2 + 7 unequal charges on the sphere S³ with the logarithmic repulsion −ln r

9 classical particles lie on the unit sphere in ℝ⁴: 2 of kind A with charge q = 1 and 7 of kind B with charge q = 10. A pair at chord distance r has the energy qq′ times −ln r. Enclose the lowest total energy E₀.

Bounds are rounded outwards (lower ones down, upper ones up). Unless stated otherwise, gaps come from the printed bounds, and shares of the gap are rounded so that they add up.

With t = x·y = 1 − r²/2, two unit charges have f(t) = −½ ln(2 − 2t). The zonal polynomials of S³ are P₁ = t, P₂ = (4t² − 1)/3, P₃ = 2t³ − t, P₄ = (16t⁴ − 12t² + 1)/5, … By the addition theorem, Σ_ij z_i z_j P_k(t_ij) ≥ 0 for any weights z.

First take z = q. Then any h = Σ c_k P_k ≤ f with c₁, c₂, … ≥ 0 gives E₀ ≥ [5184c₀ − 702h(1)]/2, as Σq = 72 and Σq² = 702. That is the Delsarte–Yudin problem for M = 96/13 ≈ 7.385 equal particles. If their low multipoles vanished, a particle's partners would have Σ t^j = M⟨t^j⟩ − 1, with the uniform average ⟨t^j⟩, that is −1, 0.8462, −1, … The best h of degree m touches f at the nodes t of their Gauss or Radau rule, with weights w, and proves 351 Σ w f. The table uses the unrounded t and w.
m | t (w) | f(t) | lower bound
1 | −0.157 (6.38) | −0.4193 | −939.8
2 | −1 (0.84), −1/35 (5.54) | −0.6931, −0.3607 | −906.46

A single h touches f at the same t for all pairs, whatever their charges. Instead give pairs of the kinds a and b their own h_ab = c_ab + Σ G_k[a, b] P_k ≤ f. If the matrices G_k are positive semidefinite, each multipole term T_k = ½ Σ_ij q_i q_j G_k[a_i, a_j] P_k(t_ij) is nonnegative, and E is a constant plus Σ_pairs qq′(f − h_ab) + Σ T_k. A certificate of degree 3, checked in interval arithmetic, is
h_AA = −0.38033 + 0.6422 P₁ + 0.3515 P₂ + 0.5684 P₃
h_AB = −0.28237 + 0.5647 P₁ + 0.202 P₂ + 0.0508 P₃
h_BB = −0.30806 + 0.4967 P₁ + 0.1161 P₂ + 0.0046 P₃
The G_k pass an exact positivity test, with determinants 9.5×10⁻⁵, 5.2×10⁻⁶, 3.4×10⁻⁵. The constant is qq′c_ab for each pair, less ½q² Σ_k G_k[a, a] for each particle:
E₀ ≥ 1 × (−0.38033) + 140 × (−0.28237) + 2100 × (−0.30806) − 1 × 1.5621 − 350 × 0.6174 = −904.49023.

Semidefinite programs give the best certificates. The middle columns are the dual optimum's nearest shell with at least 0.05 partners, as t (partners), and are uncertified.
degree | A around A | A around B | B around B | lower bound | seconds
1 | 0.111 (1) | −0.018 (2) | −0.166 (6) | −939.2 | 0.06
2 | 0.424 (1) | 0.218 (1.6) | −0.048 (5.26) | −905.41 | 0.1
3 | 0.85 (1) | 0.255 (1.46) | −0.046 (5.25) | −904.43 | 0.1
4 | 0.85 (1) | 0.255 (1.46) | −0.046 (5.25) | −904.43 | 0.1
7 | 0.868 (1) | 0.271 (1.38) | −0.046 (5.25) | −904.32 | 0.2
14 | 0.868 (1) | 0.271 (1.38) | −0.046 (5.25) | −904.32 | 0.5

The best of 800 numerical descents has its nearest pairs in these ranges (up to four in a row).
pairs | t (partners) | energy of all such pairs
A around A | 0.9 (1) | 0.80
A around B | 0.29 (0.29), 0.16 (1.14), −0.16 (0.29), −0.97 (0.29) | −46.57
B around B | 0.03 to 0.01 (3.43), −0.07 (0.57), −0.16 (1.14), −0.95 to −0.99 (0.86) | −855.66
So −904.32 ≤ E₀ ≤ −901.43. Relative to the correlation energy (the 341.2 saved over random positions), the gap is 1.5% with a single h of degree 2, and with matrices 11% at degree 1, 1.2% at 2, 0.88% at 3, 0.88% at 4, 0.85% at 7 and 0.85% at 14.

From unrounded values, the last gap comes from T₂ (56%), f − h on BB pairs (25%), T₅ (15%), f − h on AB pairs (2%) and other terms, each no larger (2% in all). In the degree-14 certificate, the top eigenvectors of G₁, G₂, …, times the charges, weight a B 8.7, 5.71, 0.91 times as much as an A, against the charge ratio 10.